Random springs in a harmonic ladder with unequal legs: the zero-point energy

Atoms of mass 1 (A) and 3 (B) on the infinite ladder with unequal legs (one leg of A sites and one of B sites) have one displacement x each. An A site (1/2 of all) has 2 AA bonds and 1 rung bond, and a B site has 2 BB bonds and 1 rung bond. A bond costs ½K(x_i − x_j)², with K = 2 (AA), 1 (BB) and 4 (rung), and each site has a tether 2x². Independently, with probability 1/2, each rung bond has its stiffness multiplied by 3.
Bound the quantum ground-state energy per atom, e, with ħ = 1.

Bounds and ranges, including those in percent, are rounded outwards (lower ends down, upper ends up). Gaps and other percentages come from the printed bounds.

Let ξ = 1 or 3 be the factor on a rung bond's stiffness, so that ξ_k = ⟨ξᵏ⟩ = 2, 5, 14, 41. With D the force-constant matrix in mass-weighted coordinates, e = ½ tr √D per atom. This is 1.292426 to 1.292427 if every ξ = 1, and 1.631505 to 1.631506 if every ξ = 3. It is jointly concave in the ξ's and, as a trace norm, jointly convex in their square roots. By Jensen's inequality, the uniform crystal with ξ = 2 gives e ≤ 1.4769, and that with ξ = 1.866 ≤ ⟨√ξ⟩² gives e ≥ 1.4542. Raising one ξ lowers D^(−1/2), and with it the slope of e in any other, so e is also concave in the probability. Two pure domains thus give e ≥ 1/2 × 1.292426 + 1/2 × 1.631505 ≥ 1.4619.

At most μ₀ = 1 mode per atom can have ω > 0. The moments μ_k = tr Dᵏ per atom are sums over closed walks on the springs. Staying on one has the weight K(1/m_i + 1/m_j), and stepping to another at the same atom ±K/m (a tether is a spring with one end fixed). Using one rung bond j times brings a factor ξ_j:
μ₁ = 5 + (8/3)ξ₁ = 31/3
μ₂ = 343/9 + (104/3)ξ₁ + (128/9)ξ₂ = 1607/9
μ₃ = 1070/3 + (3964/9)ξ₁ + (832/3)ξ₂ + (2048/27)ξ₃ = 99526/27
μ₄ = 98353/27 + (50912/9)ξ₁ + (351040/81)ξ₂ + (11552/81)ξ₁² + (53248/27)ξ₃ + (32768/81)ξ₄ = 6592787/81

Now 2e sums ω over the modes, and μ_k sums ω²ᵏ. By Hölder's inequality, e ≤ ½√(μ₀μ₁) ≤ 1.6073 and e ≥ ½√(μ₁³/μ₂) ≥ 1.2429. Polynomials that are nonnegative for ω ≥ 0 and have no odd power beyond ω, summed over the modes, do better:
(ω − 2)²(ω − 5)²(ω² + 14ω + 59) = ω⁶ − 68ω⁴ + 2211ω² − 6860ω + 5900 ≥ 0, so 13720e ≤ 5900μ₀ + 2211μ₁ − 68μ₂ + μ₃, or e ≤ 1.4790.
ω(ω − 3)²(ω − 5)²(79ω³ + 1264ω² + 7201ω + 15360) = 79ω⁸ − 5597ω⁶ + 145549ω⁴ − 2066175ω² + 3456000ω ≥ 0, so 6912000e ≥ 2066175μ₁ − 145549μ₂ + 5597μ₃ − 79μ₄, or e ≥ 1.3835.

Such polynomials with n double roots need the moments up to μ_2n, and the best roots are Gauss nodes. The moments are exact, from an expansion in the fluctuations of ξ with the listed number of terms.
n | μ_2n/μ_(2n−1) | terms | e ≥ | e ≤ | gap/upper bound | seconds from n − 1 to n
2 | 22.1 | 36 | 1.395 | 1.476 | 5.5% | 0.002
3 | 23.3 | 84 | 1.4480 | 1.4636 | 1.1% | 0.001
4 | 23.9 | 172 | 1.4585 | 1.4626 | 0.28% | 0.002
5 | 24.2 | 332 | 1.46057 | 1.46220 | 0.11% | 0.003
6 | 24.4 | 616 | 1.46158 | 1.46210 | 0.036% | 0.003
8 | 24.7 | 1956 | 1.462042 | 1.462072 | 0.0021% | 0.008
10 | 24.9 | 5824 | 1.462067 | 1.462071 | 0.00027% | 0.02
In all, 1.462067 ≤ e ≤ 1.462071.

The random mixture lies 0.006% to 0.008% above two pure domains. At other probabilities, with n = 15:
probability | μ₁ | μ₂ | e ≥ | e ≤ | excess over domains
0.1 | 8.2 | 4739/45 | 1.326372 | 1.326373 | 0.002% to 0.003%
0.25 | 9 | 1195/9 | 1.377274 | 1.377275 | 0.005% to 0.006%
0.75 | 35/3 | 673/3 | 1.546813 | 1.546814 | 0.004% to 0.006%
0.9 | 187/15 | 251.8 | 1.597634 | 1.597635 | 0.002% to 0.003%